Stretching zero-point energy of singlet GeCl₂

Consider the 2 bonds of singlet GeCl₂, leaving out all other motion: 1 and 2 are Ge–Cl (2.206 Å, a = 1.46 Å⁻¹). With Δrᵢ a bond's extension and aᵢ its Morse parameter, let xᵢ = aᵢΔrᵢ ∈ ℝ, pᵢ = −i∂/∂xᵢ and yᵢ = 1 − exp(−xᵢ). Wilson's kinetic matrix and B3LYP/def2-TZVPP force constants, rounded and without couplings under 0.4%, give symmetric matrices g and f. In cm⁻¹, H = p·gp + y·fy, with

p·gp = 1.51(p₁² + p₂²) − 0.18p₁p₂,
y·fy = 24000(y₁² + y₂²) + 5300y₁y₂.

Bound its lowest eigenvalue E. All claims are about this model, not about experiment.

Bounds, including any figure marked "at least" or "at most", are rounded outwards (lower ones down, upper ones up); within lower bounds, ε and d·η/2 are rounded up, and the bonds' energies down, while the full N is shrunk slightly. The percentages below come from the printed numbers.

Uncoupled, each bond would be a Morse oscillator with energy √(gᵢᵢfᵢᵢ) − gᵢᵢ/4, in all 2·189.991 = 379.982. Since |2gᵢⱼpᵢpⱼ| ≤ ε(gᵢᵢpᵢ² + gⱼⱼpⱼ²) for ε = |gᵢⱼ|/√(gᵢᵢgⱼⱼ), and likewise for f, paying for the cross terms leaves the shares (0.94, 0.94) of the gᵢᵢ and (0.889, 0.889) of the fᵢᵢ. So E ≥ 2·173.66 = 347.32, and with one quantum in bond 1 the next level is at least 692.53.

Completing a square with any vector field F(x) gives p·gp ≥ div F − F·g⁻¹F. Take F = N(y − η) for a matrix N with diagonal d, so that div F = Σdᵢ(1 − yᵢ), and put η = f⁻¹d/2. What remains is a quadratic form, and

E ≥ tr N − d·η/2 whenever f − Nᵀg⁻¹N ⪰ 0.

For N = diag(184.8, 184.8) that matrix has the pivots 1300, 11.2, and E ≥ 369.6 − 0.65. The choice N = √(gf) makes the matrix vanish. Its trace is half the sum of the harmonic frequencies 369.6, 389.1, which before their rounding is at least 379.3570. It has d = (189.68, 189.68) and η = (0.00356, 0.00356), whose unrounded values give d·η/2 ≤ 0.6751. A rounded version that passes the test exactly is N = [189.67, 4.85; 4.85, 189.67], which gives 378.665.

From above, take the product of exp(−bᵢ(1 − mᵢ)xᵢ + bᵢyᵢ), with b = (126.1, 126.1) and means ⟨y⟩ = m = (0.00357, 0.00357). Its energy is 189.73 (kinetic) + 189.65 (variances) + 0.68 (m·fm). Ritz's method multiplies it by polynomials in y. Each distance below is to the best opposite bound, 378.684010 or 378.684015, relative to the anharmonic correction 0.6751.

method | bound | distance | time
N diagonal | ≥ 368.95 | 1440% | 20 ms
N full (4 entries) | ≥ 378.6819 | 0.31% | 2 ms
degree 0 (1 function) | ≤ 380.1 | 210% | 10 ms
degree 2 (6 functions) | ≤ 378.6930 | 1.3% | 10 ms
degree 4 (15 functions) | ≤ 378.684094 | 0.012% | 10 ms
degree 6 (28 functions) | ≤ 378.684015 | 0.00074% | 10 ms

Temple's inequality, with the variance 0.001204 at degree 6 and the next level's bound 692.53, gives E ≥ 378.684010. That beats the full N. So 378.684010 ≤ E ≤ 378.684015 for singlet GeCl₂, and the uncoupled value is too high by at least 1.2.

Relative to the diagonal, bonds 1 and 2 are coupled by −0.060 in g and 0.110 in f, and their y's have correlation −0.085 in the Ritz state. Ignoring it costs at most 9.8 from below (N diagonal) and at most 1.5 from above (a product).

Gaps and ratios use the printed bounds unless stated. Intermediate decimals and uncertified values are each rounded from full precision. The final lower bound is from Temple's inequality. The rounded N that is printed proves less.